A rational local energy for a cosh-type well on the line

(a) A particle on the line has H = −d²/dx² + V with V = cosh²x (ħ²/2m = 1). E₀ is its lowest energy. Bound E₀ by Barta's inequality, with a polynomial factor in the positive function, and by a trial state.
(b) As in (a), with V = 2 cosh²x.
(c) As in (a), with V = 9 cosh²x.

Bounds are rounded outwards (lower ones down, upper ones up). Gaps and percentages come from the rounded numbers as printed.

(a) The ground state has no node, so work among even states. Put y = sech²x ∈ (0, 1], so that y′ = −2y tanh x, tanh²x = 1 − y and V = 1/y.

If ψ > 0 and U = Hψ/ψ, the energy of any gψ is ∫ψ²(g′² + Ug²), so E₀ ≥ inf U.

Take ψ = φ = sech x. Then
  ψ′/φ = −tanh x
  ψ″/φ = 1 − 2y
  U = 1/y − 1 + 2y
  y(U − 9/5) = 1 − 14y/5 + 2y² = 2(y − 7/10)² + 1/50 ≥ 0
so E₀ ≥ 9/5 = 1.8.

Take ψ = (1 − 9y/40)φ with φ = (sech x)^(8/5). Then
  ψ′/φ = (81y/100 − 8/5) tanh x
  ψ″/φ = 64/25 − 1769y/250 + 1863y²/500
  U = (1/y − 557/200 + 1769y/250 − 1863y²/500)/(1 − 9y/40)
  y(40 − 9y)(U − 2) = 40 − 957y/5 + 7526y²/25 − 3726y³/25 = (1 − y)[(3726/25)(y − 950/1863)² + 6011/9315] + 3/5 ≥ 0
so E₀ ≥ 2.

Take ψ = (1 − 9y/16 + 5y²/32)φ with φ = sech²x. Then
  ψ′/φ = (−2 + 9y/4 − 15y²/16) tanh x
  ψ″/φ = 4 − 15y + 135y²/8 − 105y³/16
  U = (1/y − 73/16 + 485y/32 − 135y²/8 + 105y³/16)/(1 − 9y/16 + 5y²/32)
  y(32 − 18y + 5y²)(U − 21/10) = 32 − 1066y/5 + 2614y²/5 − 1101y³/2 + 210y⁴ = (y − 7/8)²[210(y − 61/140)² + 2129/1120] + 213/10240 + 3y/640 ≥ 0
so E₀ ≥ 21/10 = 2.1.

Upper bound, from the last function. Averaging over the normalized φ², ⟨yⁿ⁺¹⟩/⟨yⁿ⟩ = 2(n + 2)/(2n + 5), so ⟨1/y⟩ = 3/2, ⟨y⟩ = 4/5, ⟨y²⟩ = 24/35, ⟨y³⟩ = 64/105, ⟨y⁴⟩ = 128/231 and ⟨y⁵⟩ = 512/1001. Then
  norm = ⟨1 − 9y/8 + 161y²/256 − 45y³/256 + 25y⁴/1024⟩ = 1 − 9/10 + 69/160 − 3/28 + 25/1848 = 3235/7392
  kinetic = ⟨4 − 13y + 285y²/16 − 417y³/32 + 1305y⁴/256 − 225y⁵/256⟩ = 4 − 52/5 + 171/14 − 278/35 + 435/154 − 450/1001 = 1234/5005
  potential = ⟨1/y − 9/8 + 161y/256 − 45y²/256 + 25y³/1024⟩ = 3/2 − 9/8 + 161/320 − 27/224 + 5/336 = 5191/6720
and E₀ ≤ (1234/5005 + 5191/6720)/(3235/7392) < 2.329.

So 2.100 ≤ E₀ ≤ 2.329, a gap of 19% of the zero-point energy (1.21). Numerically (uncertified) E₀ ≈ 2.2114. On the same scale the lower bounds 1.800, 2.000 and 2.100 miss it by 34%, 17% and 9.2%, and the upper by 9.7%.

(b) Put y = sech²x ∈ (0, 1], so that y′ = −2y tanh x, tanh²x = 1 − y and V = 2/y.

Take ψ = φ = (sech x)^(3/2). Then
  ψ′/φ = −(3/2) tanh x
  ψ″/φ = 9/4 − 15y/4
  U = 2/y − 9/4 + 15y/4
  y(U − 16/5) = 2 − 109y/20 + 15y²/4 = (15/4)(y − 109/150)² + 119/6000 ≥ 0
so E₀ ≥ 16/5 = 3.2.

Take ψ = (1 − y/4)φ with φ = (sech x)^(13/6). Then
  ψ′/φ = (25y/24 − 13/6) tanh x
  ψ″/φ = 169/36 − 1613y/144 + 775y²/144
  U = (2/y − 187/36 + 1613y/144 − 775y²/144)/(1 − y/4)
  y(4 − y)(U − 491/144) = 8 − 413y/12 + 6943y²/144 − 775y³/36 = (y − 3/5)²(200/9 − 775y/36) + 23y²/144 ≥ 0
so E₀ ≥ 491/144 > 3.409.

Take ψ = (1 − 7y/10 + y²/5)φ with φ = (sech x)^(14/5). Then
  ψ′/φ = (−14/5 + 84y/25 − 34y²/25) tanh x
  ψ″/φ = 196/25 − 3346y/125 + 3592y²/125 − 1326y³/125
  U = (2/y − 231/25 + 3396y/125 − 3592y²/125 + 1326y³/125)/(1 − 7y/10 + y²/5)
  y(10 − 7y + 2y²)(U − 177/50) = 20 − 639y/5 + 14823y²/50 − 7361y³/25 + 2652y⁴/25 = (y − 11/12)²[(2652/25)(y − 49/104)² + 47/3120] + (1/2)(y − 3/5)² + (35/1728 − 23y/3600) ≥ 0
so E₀ ≥ 177/50 = 3.54.

Upper bound. The mean energy of any trial state is at least E₀. The state ψ = (sech x)^a has ⟨yⁿ⁺¹⟩/⟨yⁿ⟩ = 2(a + n)/(2a + 2n + 1), and kinetic energy a²/(2a + 1). So ⟨H⟩ = a²/(2a + 1) + (2a − 1)/(a − 1), which has a minimum near a = 2.44, and a = 5/2 gives E₀ ≤ 25/24 + 8/3 = 89/24 < 3.709.

A more flexible state does better. Take ψ = (1 − y/2)φ with φ = sech³x, so that ψ′/φ = (5y/2 − 3) tanh x. Averaging over the normalized φ², ⟨yⁿ⁺¹⟩/⟨yⁿ⟩ = 2(n + 3)/(2n + 7), so ⟨1/y⟩ = 5/4, ⟨y⟩ = 6/7, ⟨y²⟩ = 16/21 and ⟨y³⟩ = 160/231. Then
  norm = ⟨1 − y + y²/4⟩ = 1 − 6/7 + 4/21 = 1/3
  kinetic = ⟨9 − 24y + 85y²/4 − 25y³/4⟩ = 9 − 144/7 + 340/21 − 1000/231 = 67/231
  potential = ⟨2/y − 2 + y/2⟩ = 5/2 − 2 + 3/7 = 13/14
and E₀ ≤ (67/231 + 13/14)/(1/3) = 563/154 < 3.656.

So 3.540 ≤ E₀ ≤ 3.656, a gap of 7.1% of the zero-point energy (1.63). Numerically (uncertified) E₀ ≈ 3.6338. On the same scale the lower bounds 3.200, 3.409 and 3.540 miss it by 27%, 14% and 5.8%, and the upper bounds 3.709 and 3.656 by 4.6% and 1.4%.

(c) Put y = sech²x ∈ (0, 1], so that y′ = −2y tanh x, tanh²x = 1 − y and V = 9/y.

Take ψ = φ = sech³x. Then
  ψ′/φ = −3 tanh x
  ψ″/φ = 9 − 12y
  U = 9/y − 9 + 12y
  y(U − 47/4) = 9 − 83y/4 + 12y² = 12(y − 83/96)² + 23/768 ≥ 0
so E₀ ≥ 47/4 = 11.75.

Take ψ = (1 − 2y/5)φ with φ = (sech x)^(22/5). Then
  ψ′/φ = (64y/25 − 22/5) tanh x
  ψ″/φ = 484/25 − 5018y/125 + 2368y²/125
  U = (9/y − 574/25 + 5018y/125 − 2368y²/125)/(1 − 2y/5)
  y(5 − 2y)(U − 181/15) = 45 − 2627y/15 + 16864y²/75 − 2368y³/25 = (1 − y)[(2368/25)(y − 305/444)² + 101/333] ≥ 0
so E₀ ≥ 181/15 > 12.066.

Upper bound. The state ψ = (sech x)^a has ⟨yⁿ⁺¹⟩/⟨yⁿ⟩ = 2(a + n)/(2a + 2n + 1), and kinetic energy a²/(2a + 1). So ⟨H⟩ = a²/(2a + 1) + 9(2a − 1)/(2(a − 1)), which has a minimum near a = 4.02, and a = 4 gives E₀ ≤ 16/9 + 21/2 = 221/18 < 12.278.

A more flexible state does better. Take ψ = (1 − y/2)φ with φ = sech⁵x, so that ψ′/φ = (7y/2 − 5) tanh x. Averaging over the normalized φ², ⟨yⁿ⁺¹⟩/⟨yⁿ⟩ = 2(n + 5)/(2n + 11), so ⟨1/y⟩ = 9/8, ⟨y⟩ = 10/11, ⟨y²⟩ = 120/143 and ⟨y³⟩ = 112/143. Then
  norm = ⟨1 − y + y²/4⟩ = 1 − 10/11 + 30/143 = 43/143
  kinetic = ⟨25 − 60y + 189y²/4 − 49y³/4⟩ = 25 − 600/11 + 5670/143 − 1372/143 = 73/143
  potential = ⟨9/y − 9 + 9y/4⟩ = 81/8 − 9 + 45/22 = 279/88
and E₀ ≤ (73/143 + 279/88)/(43/143) = 4211/344 < 12.242.

So 12.066 ≤ E₀ ≤ 12.242, a gap of 5.4% of the zero-point energy (3.23). Numerically (uncertified) E₀ ≈ 12.2330. On the same scale the lower bounds 11.750 and 12.066 miss it by 15% and 5.2%, and the upper bounds 12.278 and 12.242 by 1.4% and 0.28%.